Frustrating spins 1 on a 7-site fragment of the kagome lattice

All 7 sites have spin s = 1. H = Σ J Sᵢ·Sⱼ over 8 bonds:
J = 4 on 1–2, 4–5, 6–7
J = 3 on 2–3, 3–5, 3–6
J = x on 1–3, 5–6
As x rises from 0, bound the first point x* at which the ground state's total spin changes.

Bounds are rounded outwards (lower ones down, upper ones up), and the intercepts and slopes of the states' lines are rounded up. Percentages come from the printed bounds.

Write H = A + xB. For x ≤ 0, Lieb–Mattis applies to the sublattices {1,3,4,7} and {2,5,6}, of spins 4×1 = 4 and 3×1 = 3, so S = 1. Let E be the lowest energy with S = 1, and F that of the other 7 sectors. Certified diagonalization (<0.1 s) gives, at x = 0:
S | multiplets | energy ≥ | slope ⟨B⟩ ≤
0 | 36 | −28.063 | 0.759
1 | 91 | −30.660 | 1.428
2 | 105 | −26.282 | 1.606
3 | 84 | −20.551 | 1.617
4 | 49 | −13.089 | 1.670
The 3 sectors left out have energy ≥ −4.130.

Split B into solvable pieces:
  S₁·S₃ ≥ −1×(1 + 1) = −2
  S₅·S₆ ≥ −1×(1 + 1) = −2
So B ≥ −2 − 2 = −4. By Weyl, F ≥ −28.063 − 4x while E's state at x = 0 gives E ≤ −30.659 + 1.428x, so x* ≥ 2.596/5.428 ≥ 0.478.

E and F are concave, so they lie above their chords and below their states' lines ⟨A⟩ + x⟨B⟩. The spin holds while one of E's lines is under F's chords, and has changed once one of F's lines is under E's chords. A coarse scan first finds the spin changed at x = 3, so start there.
x = 3: E ≥ −27.865 with line −27.317 − 0.182x, and F ≥ −29.077 (S = 0) with line −24.969 − 1.369x.
  −30.659 + 1.428x minus F's chord is −2.596 at 0 and 2.702 at 3, so x* ≥ 3×2.596/5.298 ≥ 1.46.
  −24.969 − 1.369x minus E's chord is 5.691 at 0 and −1.211 at 3, so x* ≤ 3×5.691/6.902 ≤ 2.48.
x = 2: E ≥ −28.319 with line −29.966 + 0.824x, and F ≥ −28.005 (S = 0) with line −26.519 − 0.742x.
  [0, 2] is safe: at worst, at 2, −28.318 < −28.005.
  −29.966 + 0.824x minus F's chord is −0.313 at 2 and 1.583 at 3, so x* ≥ 2 + 1×0.313/1.896 ≥ 2.165.
  −26.519 − 0.742x minus E's chord is 0.316 at 2 and −0.88 at 3, so x* ≤ 2 + 1×0.316/1.196 ≤ 2.265.
x = 2.3: E ≥ −28.096 with line −29.613 + 0.66x, and F ≥ −28.259 (S = 0) with line −26.07 − 0.951x.
  −29.613 + 0.66x minus F's chord is −0.288 at 2 and 0.164 at 2.3, so x* ≥ 2 + 0.3×0.288/0.452 ≥ 2.191.
  −26.07 − 0.951x minus E's chord is 0.347 at 2 and −0.1613 at 2.3, so x* ≤ 2 + 0.3×0.347/0.5083 ≤ 2.205.
x = 2.2: E ≥ −28.1643 with line −29.7476 + 0.7198x, and F ≥ −28.1668 (S = 0) with line −26.223 − 0.8834x.
  −29.7476 + 0.7198x minus F's chord is −0.303 at 2 and 0.00276 at 2.2, so x* ≥ 2 + 0.2×0.303/0.30576 ≥ 2.1981.
  −26.223 − 0.8834x minus E's chord is 0.3292 at 2 and −0.00218 at 2.2, so x* ≤ 2 + 0.2×0.3292/0.33138 ≤ 2.1987.

So 2.1981 ≤ x* ≤ 2.1987. The width is 0.027% of the lower end, and Weyl's bound reached 22% of that end. To first order in x, S = 0 would cross at (−28.063 + 30.66)/(1.428 − 0.759) ≈ 3.88. Classical spins start to cant near 1.50. Further diagonalization finds a ground state with S = 0 at x = 2.21, 3, 4.5 and 6; S = 1 at x = 9, 15 and 30.